The 4dπ level of NaH¹¹⁺ at R = 0.6 bohr

An electron in ℝ³ has H = −½Δ − 11/r_A − 1/r_B in atomic units, with A and B fixed 0.6 apart. In ξ = (r_A+r_B)/0.6 and η = (r_B−r_A)/0.6, 4dπ has axial angular momentum m = 1, one node in ξ and one node in η. We enclose the 4dπ eigenvalue E.

Bounds are rounded outwards (lower ones down, upper ones up). Gaps and percentages come from the printed numbers, unless stated otherwise.

At R = 0 the level is the 4d state of charge 12, at −9/2. 3pπ and 4dπ never cross, so at large R they end at −121/18 (n = 3 on A) and −121/32 (n = 4 on A), 4dπ with parabolic numbers n₁ = 1, n₂ = 1.

With E = −(50/9)p², 2r_Ar_B(H−E) splits into
X = −∂(ξ²−1)∂ + 1/(ξ²−1) + p²(ξ²−1) − 7.2ξ on ξ > 1 and Y = −∂(1−η²)∂ + 1/(1−η²) + p²(1−η²) − 6η on |η| < 1.
Let α be X's second eigenvalue, and β Y's second. Both grow with p, and they cancel at the p of 4dπ. So any p and λ with α ≥ λ ≥ −β prove E ≥ −(50/9)p², and the reverse inequalities prove the reverse.

For a lower bound take p = 0.903 and λ = −6.65, and put ν = 7.2/2p = 1200/301 and x = 1.806(ξ−1). Expand in Laguerre functions, f = √x e^(−x/2) Σ cₖLₖ⁽¹⁾(x), whose squared norms go as the binomials C(k+1,1). X is the diagonal 3.612(k+1) − ν(ν−1) − 7.2, plus D†D with D = x d/dx + x/2 − 899/301, minus 0.903/(x+3.612). D†D is a sum of squares that link neighbouring k. The last term is −1/4 plus more squares, since f²x/(x+3.612) is the minimum of (f−d)² + xd²/3.612 over a second series d with coefficients dₖ. Dropping the squares that reach k ≥ 3 can only lower X + 6.65. It leaves a diagonal tail ≥ 1.74 and this form, exact in the proof and rounded here:
−9.095c₀² − 10.97c₁² − 5.613c₂² + (2.487c₀ + 2c₁)² + 2(1.487c₁ + 3c₂)² + 0.25(c₀ − d₀)² + 0.5(c₁ − d₁)² + 0.75(c₂ − d₂)² + 0.1384(d₀ − d₁)² + 0.4153(d₁ − d₂)².
Gaussian elimination, here and below on the exact form, gives the pivots 0.388 (d₀), −2.82 (c₀), 1.01 (d₁), 6.29 (c₁), 0.982 (d₂), 0.349 (c₂). Each negative one counts an eigenvalue under λ, and with one negative pivot, α ≥ −6.65.

On series Σ (2l+1)uₗPₗ⁽¹⁾(η) of associated Legendre functions, Y − 6.65 has the form Σ C(l+1,2)[(2l+1)(l²+l−12.65)uₗ² + 6(l+2)(uₗ−uₗ₊₁)² + 0.815409(l+2)(l+3)(uₗ−uₗ₊₂)²/(2l+3)]. Dropping the squares that reach l ≥ 6 leaves a tail ≥ 29.35 and this symmetric 5×5 band matrix:
l | diagonal | to l+1 | to l+2 | pivot
1 | −11.99 | −18 | −1.957 | −12.0
2 | −2.761 | −72 | −6.989 | 24.3
3 | 243.0 | −180 | −16.31 | 46.6
4 | 1208 | −360 | – | 350
5 | 3239 | – | – | 2705
With one negative pivot, β ≥ 6.65 and E ≥ −(50/9)(0.903)² ≥ −4.531.

For an upper bound keep every square, but set the coefficients with k ≥ 3 or l ≥ 6 to zero, which can only raise α and β. At p = 0.895, λ = −6.72 and ν = 720/179, X + 6.72 gives
−9.307c₀² − 11.45c₁² − 6.441c₂² + (2.522c₀ + 2c₁)² + 2(1.522c₁ + 3c₂)² + 3(0.5223c₂)² + 0.25(c₀ − d₀)² + 0.5(c₁ − d₁)² + 0.75(c₂ − d₂)² + 0.1397(d₀ − d₁)² + 0.4190(d₁ − d₂)² + 0.8380d₂²,
with pivots 0.390 (d₀), −2.86 (c₀), 1.01 (d₁), 6.17 (c₁), 1.82 (d₂), −0.468 (c₂), so α < −6.72. Y − 6.72 gives Σ C(l+1,2)[(2l+1)(l²+l−12.72)uₗ² + 6(l+2)(uₗ−uₗ₊₁)² + 0.801025(l+2)(l+3)(uₗ−uₗ₊₂)²/(2l+3)]:
l | diagonal | to l+1 | to l+2 | pivot
1 | −12.24 | −18 | −1.922 | −12.2
2 | −3.934 | −72 | −6.866 | 22.5
3 | 239.7 | −180 | −16.02 | 27.7
4 | 1233 | −360 | – | −227
5 | 3909 | – | – | 4899
With 2 negative pivots, β < 6.72 and E < −4.450.

Keeping N Laguerre and L Legendre terms, and tuning p, gives these bounds on E. The spreads are the distances between the two bounds on α, and on β, at the true p.
N | L | α spread | β spread | lower | upper | gap/(−E) | time
0 | 0 | – | – | −11.2 | none | – | 6 ms
3 | 3 | 0.06 | 1 | −5.04 | −4.42 | 14% | 8 ms
3 | 5 | 0.06 | 0.005 | −4.501 | −4.474 | 0.60% | 8 ms
4 | 5 | 0.0009 | 0.005 | −4.4961 | −4.4937 | 0.053% | 7 ms
5 | 7 | 6×10⁻⁵ | 1×10⁻⁶ | −4.494056 | −4.494031 | 0.00056% | 8 ms
6 | 7 | 7×10⁻⁶ | 1×10⁻⁶ | −4.4940488 | −4.4940456 | 7.1×10⁻⁵% | 7 ms
8 | 9 | 2×10⁻⁷ | 6×10⁻¹¹ | −4.494047288 | −4.494047216 | 1.6×10⁻⁶% | 10 ms
The first row, with no squares, solves 8p + 3.6/p − 12.96/p² = 7.45. With long cuts but one whole group of squares omitted, the bound is −8.05 without 6(1−η) (79% too low), −6.29 without D†D (40% too low), −4.73 without p²(1−η²) (5.3% too low) and −4.535 without the differences of the dₖ (0.91% too low).

Uncertified, the eigenfunctions of X and Y for 4dπ have ⟨ξ⟩ = 3.192, ⟨ξ²⟩ = 14.65, ⟨η⟩ = −0.007 and ⟨η²⟩ = 0.324. So ⟨1/r_A⟩ = (10/3)(3.192 − 0.007)/(14.65 − 0.324) = 0.741, ⟨1/r_B⟩ = (10/3)(3.192 + 0.007)/(14.65 − 0.324) = 0.744. Their unrounded values give ⟨−½Δ⟩ = 4.40 and, by the virial theorem, dE/dR = 0.15.

Changing the number of η nodes from 1, cuts that reach a gap of 0.01% before rounding give:
level | ξ, η nodes | p | N | L | E
3pπ | 1, 0 | 1.2 | 4 | 6 | [−7.5692, −7.5688]
4dπ | 1, 1 | 0.90 | 4 | 6 | [−4.4942, −4.4937]
5fπ | 1, 2 | 0.72 | 5 | 6 | [−2.8999, −2.8996]
6gπ | 1, 3 | 0.60 | 7 | 7 | [−2.0066, −2.0065]
7hπ | 1, 4 | 0.51 | 9 | 8 | [−1.4718, −1.4717]